Casimir bounds for a Heisenberg magnet on an infinite decorated chain of four sites per cell

Site i has spin sᵢ and spin vector Sᵢ (ħ = 1). H is the sum of h over all shifts of the site numbers by multiples of 4. Enclose the ground-state energy per cell, e₀, for
  (a) h = S₁·S₂ + S₂·S₃ + S₂·S₄ + 5S₃·S₄ + 5S₃·S₅ + S₄·S₆ + S₄·S₈, with all spins 1
  (b) h = 3S₁·S₂ + 3S₂·S₃ + 4S₂·S₄ + 3S₃·S₄ + S₃·S₅ + 4S₄·S₆ + 3S₄·S₈, with all spins 1/2

Bounds are rounded outwards (lower ones down, upper ones up). Percentages come from the rounded numbers as printed.

(a) Giving each term its own lowest eigenvalue, e₀ ≥ −30. Larger blocks can do better, and the addition of angular momenta solves some of them. Translates of a term count as the same term.

If the spins of two groups of sites add up to p ≥ q, the scalar product of their spin vectors is at least −q(p + 1). Allowing stars (a site with some of its neighbours), write h as the sum of the left sides in
  (1/2)S₅·(S₃ + S₆) ≥ −(1/2)·1·3 = −3/2
  (1/2)S₆·(S₄ + S₅ + S₇ + S₈) ≥ −(1/2)·1·5 = −5/2
  4S₃·(S₄ + S₅) ≥ −4·1·3 = −12
  (1/2)S₃·(S₂ + S₄ + S₅) ≥ −(1/2)·1·4 = −2
  (1/2)S₈·(S₄ + S₆ + S₇ + S₁₀ + S₁₂) ≥ −(1/2)·1·6 = −3
The shared terms add up: 1/2 + 4 + 1/2 = 5 for S₃·S₅; 1/2 + 1/2 = 1 for S₁·S₂, S₄·S₆, S₂·S₃, S₂·S₄; 4 + 1/2 + 1/2 = 5 for S₃·S₄; (1/2)·2 = 1 for S₄·S₈. So e₀ ≥ −21.

Over all pairs of a group with total spin S, Σ Sᵢ·Sⱼ = [S(S+1) − Σ sᵢ(sᵢ+1)]/2. Allowing fully connected groups, write h as the sum of the left sides in
  S₅·(S₃ + S₆) ≥ −1·3 = −3
  (7/2)S₃·(S₄ + S₅) ≥ −(7/2)·1·3 = −21/2
  (1/2)S₃·(S₂ + S₄ + S₅) ≥ −2
  (1/4)S₄·(S₃ + S₆) ≥ −(1/4)·1·3 = −3/4
  (1/4)S₈·(S₄ + S₇ + S₁₀ + S₁₂) ≥ −(1/4)·1·5 = −5/4
  (1/2)[S₂·S₃ + S₂·S₄ + S₃·S₄] ≥ (1/2)(0 − 3·2)/2 = −3/2
  (1/2)[S₄·S₆ + S₄·S₈ + S₆·S₈] ≥ −3/2
Here 1 + 7/2 + 1/2 = 5 for S₃·S₅; 7/2 + 1/2 + 1/4 + 1/4 + 1/2 = 5 for S₃·S₄; 1/2 + 1/2 = 1 for S₂·S₃, S₂·S₄; 1/4 + 1/4 + 1/2 = 1 for S₄·S₆; (1/4)·2 + 1/2 = 1 for S₄·S₈. So e₀ ≥ −41/2 = −20.5. Allowing bipartite blocks (two groups with every bond between them) gains nothing.

For an upper bound, take the state, repeated every four sites, with
  S₃ + S₆ (spin 2) and S₄ + S₅ (spin 2) coupled to spin 0, with scalar product −6
In a group of sites at its largest spin p, Sᵢ acts as sᵢ/p times the group's spin, and an inner bond gives sᵢsⱼ. A bond between separate factors of the state gives ⟨Sᵢᶻ⟩⟨Sⱼᶻ⟩. This gives ⟨h⟩ = −3/2 + 5·(−3/2) + 5·(−3/2) − 3/2 = −18.

Hence −20.5 ≤ e₀ ≤ −18, a gap of 14% of the trial energy's depth below the spectrum's mean (at 0).

(b) Term by term, e₀ ≥ −63/4.

Allowing stars, write h as the sum of the left sides in
  (1/2)S₁·S₂ ≥ −(1/2)·(1/2)·(3/2) = −3/8
  (1/2)S₃·S₄ ≥ −3/8
  (5/2)S₆·(S₄ + S₅ + S₇ + S₈) ≥ −(5/2)·(1/2)·3 = −15/4
  (1/2)S₃·(S₄ + S₅) ≥ −(1/2)·(1/2)·2 = −1/2
  (1/2)S₃·(S₂ + S₄ + S₅) ≥ −(1/2)·(1/2)·(5/2) = −5/8
  (3/2)S₈·(S₄ + S₆ + S₇ + S₁₀ + S₁₂) ≥ −(3/2)·(1/2)·(7/2) = −21/8
Here 1/2 + 5/2 = 3 for S₁·S₂; 1/2 + 1/2 + 1/2 + 3/2 = 3 for S₃·S₄; 5/2 + 3/2 = 4 for S₄·S₆, S₂·S₄; 5/2 + 1/2 = 3 for S₂·S₃; 1/2 + 1/2 = 1 for S₃·S₅; (3/2)·2 = 3 for S₄·S₈. So e₀ ≥ −33/4 = −8.25.

Allowing fully connected groups, write h as the sum of the left sides in
  (1/3)S₁·S₂ ≥ −(1/3)·(1/2)·(3/2) = −1/4
  S₅·(S₃ + S₆) ≥ −(1/2)·2 = −1
  S₆·(S₄ + S₅) ≥ −1
  (2/3)S₆·(S₄ + S₅ + S₇) ≥ −(2/3)·(1/2)·(5/2) = −5/6
  (2/3)S₈·(S₄ + S₇ + S₁₀ + S₁₂) ≥ −(2/3)·(1/2)·3 = −1
  (7/3)[S₂·S₃ + S₂·S₄ + S₃·S₄] ≥ (7/3)(3/4 − 3·(3/4))/2 = −7/4
  (5/3)[S₄·S₆ + S₄·S₈ + S₆·S₈] ≥ (5/3)(3/4 − 3·(3/4))/2 = −5/4
Here 1/3 + 1 + 1 + 2/3 = 3 for S₁·S₂; 1 + 2/3 + 2/3 + 5/3 = 4 for S₄·S₆; 2/3 + 7/3 = 3 for S₂·S₃, S₃·S₄; (2/3)·2 + 5/3 = 3 for S₄·S₈; 7/3 + 5/3 = 4 for S₂·S₄. So e₀ ≥ −85/12 ≥ −7.0834. Allowing bipartite blocks gains nothing.

For an upper bound, take the state, repeated every four sites, with
  S₄ + S₅ (spin 1) and S₃ + S₆ (spin 1) coupled to spin 0, with scalar product −2
This gives ⟨h⟩ = 3·(−1/2) + 3·(−1/2) − 1/2 + 4·(−1/2) = −11/2 = −5.5.

Hence −7.0834 ≤ e₀ ≤ −5.5, a gap of 29% of the trial energy's depth below the spectrum's mean (at 0). A ring of 12 sites gives −5.830 (uncertified).